Moment hierarchy for a compass–Γ-type model on the trellis lattice, K = (1, 1, 1), Γ = 0.5

Spins 1/2 with Pauli matrices σ = (X, Y, Z) sit on the infinite trellis lattice (3³.4²). Its 2D cell has two sites (A1, A2), and A1(1,0) is A1 shifted by (1,0) cells. Each cell's five bonds form three symmetry classes:
class 1, K₁ = 1: x-bond A1–A1(1,0); y-bond A2–A2(1,0) (making chains)
class 2, K₂ = 1: x-bond A1–A2(1,0); y-bond A1–A2 (making chains)
class 3, K₃ = 1: z-bond A1–A2(0,1) (making dimers)
H = Σ K σᵞᵢσᵞⱼ + Γ Σ (σᵅᵢσᵝⱼ + σᵝᵢσᵅⱼ) counts each bond once, with Γ = 0.5. Here γ is the bond's own axis, and α and β are the other two. Bound the ground-state energy per site, e.

Bounds and proved ranges are rounded outwards (lower ends down, upper ends up). Gaps and percentages come from the printed numbers.

Let k₁, k₂, k₃ be the means of ⟨σᵞσᵞ⟩ over each class and g₁, g₂, g₃ those of ⟨σᵅσᵝ + σᵝσᵅ⟩ over each class. Then e = k₁ + k₂ + 0.5 k₃ + 0.5 g₁ + 0.5 g₂ + 0.25 g₃. A symmetry that permutes the bonds' axes permutes X, Y and Z with them, by a rotation that includes time reversal if the permutation is odd. One bond is diagonal in Bell states, with levels −1, −1, 0, 2. Term by term, e ≥ −(5/2) × 1 = −2.5000.

Any state bounds e from above. These repeat a unit along the given cell vectors, perhaps with commuting or disjoint gates on top, so that interval arithmetic can evaluate them on the infinite lattice.
optimized unit | repeated by | e ≤
eight unentangled spins | (2,0) (1,−2) | −1.4720
eight spins with 20 commuting gates exp(−iθSᶻSᶻ), one a bond, in local axes | (2,0) (1,−2) | −1.5029
one 16-site cluster | (4,0) (1,−2) | −1.4984
one 16-site cluster joined by three 4-site gates | (4,0) (1,−2) | −1.5075

The matrix ⟨P†Q⟩ over any list of operators is positive semidefinite in every state. A ground state averaged over symmetries keeps its energy, so entries can be equated under translations and 2 point operations, and many vanish or coincide by spin symmetries and time reversal. Optimizing over the remaining entries, or moments, is a semidefinite program, whose dual certificate is verified in interval arithmetic. The list is centred on A1, with 1 included, and reach is the sum of an operator's sites' distances from the centre, in bonds. For example, with A1, A1(1,0), A2(1,0), A2 as sites 0 to 3, the matrix's real part includes
P \ Q | X₀ | X₁ | X₂ | iZ₀Z₁ | iZ₀Z₂
X₀ | 1 | k₁ | k₂ | ⟨Y₀Z₁⟩ | ⟨Y₀Z₂⟩
X₁ | k₁ | 1 | ⟨X₁X₂⟩ | ⟨Z₀Y₁⟩ | 0
X₂ | k₂ | ⟨X₁X₂⟩ | 1 | 0 | ⟨Z₀Y₂⟩
iZ₀Z₁ | ⟨Y₀Z₁⟩ | ⟨Z₀Y₁⟩ | 0 | 1 | ⟨Z₁Z₂⟩
iZ₀Z₂ | ⟨Y₀Z₂⟩ | 0 | ⟨Z₀Y₂⟩ | ⟨Z₁Z₂⟩ | 1

rung | operators added (how many) | moments | e ≥ | relative gap to −1.5075 | seconds
1 | X, Y, Z to reach 1 (18); H's own bond strings to reach 1 (15) | 69 | −1.7028 | 13% | <0.1
2 | X, Y, Z to reach 4 (153); H's own bond strings to reach 2 (24) | 888 | −1.6691 | 11% | 1
3 | other Pauli strings on bonds to reach 2 (48) | 1383 | −1.5641 | 3.8% | 3
4 | X, Y, Z to reach 7 (423) | 2940 | −1.5603 | 3.5% | 72

Starting from rung 3's −1.5641, each group of operators is either dropped or extended by one shell, and the extensions' gains were used to choose rung 4:
operators | e ≥ if dropped | next reach (how many) | moments | e ≥ if extended
X, Y, Z | −1.6310 | 5 (228) | 1812 | −1.5619
H's own bond strings | −1.5783 | 3 (66) | 2916 | −1.5639
other Pauli strings on bonds | −1.6691 | not run | – | –
Dropping other Pauli strings on bonds costs most, 0.105 or 186% of that rung's gap. Of the extensions that were run, that of X, Y, Z gains most, 0.0022 or 3.9% of that rung's gap.

Rung 4 raises the −2.5000 found by hand to −1.5603, with a separate certificate that isn't printed. So −1.5603 ≤ e ≤ −1.5075, which is 0.0355 to 0.0883 below the unentangled state's −1.4720. Diagonalizing 16 sites with periods (4,0) (1,−2) gives an uncertified −1.5150. Minimizing and maximizing a mean under rung 3 and e ≤ −1.5075 bounds it too.
symmetry-averaged mean | rung 4, uncertified | best trial state | proved range
k₁ | −0.713 | −0.783 | −0.910 to −0.440
k₂ | −0.454 | −0.406 | −0.609 to −0.207
k₃ | −0.236 | −0.100 | not run
g₁ | −0.084 | −0.020 | not run
g₂ | −0.098 | −0.081 | not run
g₃ | −0.733 | −0.873 | −1.039 to −0.368

At other values of Γ, rung 3 and a state with commuting gates, its repeating unit and angles chosen afresh for each row, give these bounds, beside some of the rung's uncertified means:
Γ | e ≥ | e ≤ | relative gap | g₁ | g₂ | g₃
−0.1 | −1.3857 | −1.3069 | 6.0% | 0.01 | 0.01 | 0.60
0.1 | −1.3858 | −1.3070 | 6.0% | −0.01 | −0.02 | −0.60
0.3 | −1.4647 | −1.4059 | 4.2% | −0.04 | −0.05 | −0.70
0.7 | −1.6865 | −1.6189 | 4.2% | −0.18 | −0.16 | −0.70
0.9 | −1.8643 | −1.8390 | 1.4% | −0.65 | −0.39 | −0.55
1.3 | −2.5857 | −2.5547 | 1.2% | −1.02 | −0.65 | −0.55